A particle in a polyomino of 14 squares with three partitions

· A B C ·
· D E F G
· H I J K
L M N · ·

A to N are unit squares. Walls of zero thickness stand between F and G, between F and J and between H and M. Bound the lowest eigenvalue λ of the continuum −∇² in the lettered region, with ψ = 0 on its walls. Is the five-point finite-difference eigenvalue a bound here?

Bounds are rounded outwards (lower ones down, upper ones up). Gaps and percentages come from the printed bounds.

Enlarging the region lowers λ, so the enclosing 5×4 box gives λ ≥ π²(1/25 + 1/16) ≥ 1.011. Rounding it into a disc of the same area 14 also lowers it (Faber–Krahn), so λ ≥ 2.4048²π/14 ≥ 1.297. Along a wall-to-wall chord of length ℓ, the kinetic energy is at least π²/ℓ² per unit probability. Summed over the axis-parallel chords through a point, 1/ℓ² is 1/16 + 1/16 = 1/8 in I; 1/16 + 1/9 = 25/144 in B, E, H and N; 1/9 + 1/9 = 2/9 in A and D; 1/16 + 1/4 = 5/16 in K; 1/9 + 1/4 = 13/36 in C and F; 1/16 + 1 = 17/16 in J; and no less in G, L and M. So λ ≥ π²/8 ≥ 1.233.

The inscribed 3×2 rectangle ABCDEF gives λ ≤ 13π²/36 ≤ 3.565. A better trial state mixes the normalized ground states of three rectangles, each extended by zero: u₁ on ABCDEF (3×2, level 3.565), u₂ on ABDEHI (2×3, level 3.565) and u₃ on BEIN (1×4, level 10.49). Where they overlap, (∫uᵢuⱼ, ∫∇uᵢ·∇uⱼ) is (0.656, 1.44) for u₁u₂; (0.429, 0.737) for u₁u₃; (0.534, 1.65) for u₂u₃. These are rounded to the safe side, and ψ = 10u₁ + 10u₂ + u₃ has ∫ψ² ≥ 351.46 and ∫|∇ψ|² ≤ 1059.23, so λ ≤ 3.014.

Hersch's method gives each shared edge its own number p, and adds p∫ψ² over that edge to the energy on one side and −p∫ψ² on the other, which changes nothing in total. Each square then separates into intervals with these Robin coefficients at their ends (∞ at walls), and λ is at least the lowest square's level. The table gives each interval's two coefficients and its ground state, with rounded constants and coordinates measured within the square, and adds up the exact levels, each rounded down.

square | x ends: ground state | y ends: ground state | level ≥
A | (∞, −0.5): sin(1.17x) | (−0.6, ∞): sin(1.05(1−y)) | 1.358 + 1.108 = 2.466
B | (0.5, 0.6): cos(1.00x − 0.46) | (−0.5, ∞): sin(1.17(1−y)) | 1.004 + 1.358 = 2.362
C | (−0.6, ∞): sin(1.05(1−x)) | (−0.5, ∞): sin(1.17(1−y)) | 1.108 + 1.358 = 2.466
D | (∞, −0.5): sin(1.17x) | (0.5, 0.6): cos(1.00y − 0.46) | 1.358 + 1.004 = 2.362
E | (0.5, 1.3): cos(1.21x − 0.39) | (0.5, 0.5): cos(0.960y − 0.48) | 1.468 + 0.921 = 2.389
F | (−1.3, ∞): sinh(0.978(1−x)) | (∞, 0.5): sin(1.84y) | −0.956 + 3.373 = 2.417
G | (∞, ∞): sin(πx) | (−2.7, ∞): sinh(2.67(1−y)) | 9.869 − 7.153 = 2.716
H | (∞, −0.6): sin(1.05x) | (∞, −0.5): sin(1.17y) | 1.108 + 1.358 = 2.466
I | (0.6, 2.7): sin(1.46(1−x) + 0.50) | (1.9, −0.5): sin(0.552y + 0.28) | 2.141 + 0.304 = 2.445
J | (−2.7, 1.9): cosh(2.70(1−x) + 0.87) | (∞, ∞): sin(πy) | −7.313 + 9.869 = 2.556
K | (−1.9, ∞): sinh(1.80(1−x)) | (∞, 2.7): sin(2.41y) | −3.236 + 5.819 = 2.583
L | (∞, −2.7): sinh(2.67x) | (∞, ∞): sin(πy) | −7.153 + 9.869 = 2.716
M | (2.7, −2.7): exp(2.7x) | (∞, ∞): sin(πy) | −7.290 + 9.869 = 2.579
N | (2.7, ∞): sin(2.41(1−x)) | (∞, −1.9): sinh(1.80y) | 5.819 − 3.236 = 2.583

Hence λ ≥ 2.362, set by B and D. Subdividing tightens this. Each row below uses the optimal p on its grid for the lower bound, and Rayleigh–Ritz with piecewise biquadratic functions for the upper one. Graded parts grow as 1:3:5:… from both ends.

parts per side | numbers p | functions | lower | upper | gap/upper | time
1 | 16 | 33 | 2.409 | 2.658 | 9.4% | 10 ms
2 equal | 88 | 177 | 2.460 | 2.623 | 6.2% | 20 ms
4 equal | 400 | 801 | 2.515 | 2.604 | 3.4% | 40 ms
8 equal | 1696 | 3393 | 2.548 | 2.595 | 1.8% | 0.1 s
8 graded | 1696 | 3393 | 2.568 | 2.588 | 0.77% | 0.3 s
16 graded | 6976 | 13953 | 2.5797 | 2.5860 | 0.24% | 0.7 s

The certificate's 2.362 closes 83% of the gap between Faber–Krahn's 1.297 and the upper bound 2.5860.

On a box, the five-point Laplacian always underestimates λ. On this region it gives, in floating point:

spacing | inner points | eigenvalue | verdict
1/2 | 33 | 2.6928 | too high
1/3 | 91 | 2.6801 | too high
1/4 | 177 | 2.6646 | too high
1/6 | 433 | 2.6432 | too high
1/8 | 801 | 2.6306 | too high
1/12 | 1873 | 2.6166 | too high
1/16 | 3393 | 2.6092 | too high
1/24 | 7777 | 2.6015 | too high

So it is not a lower bound here.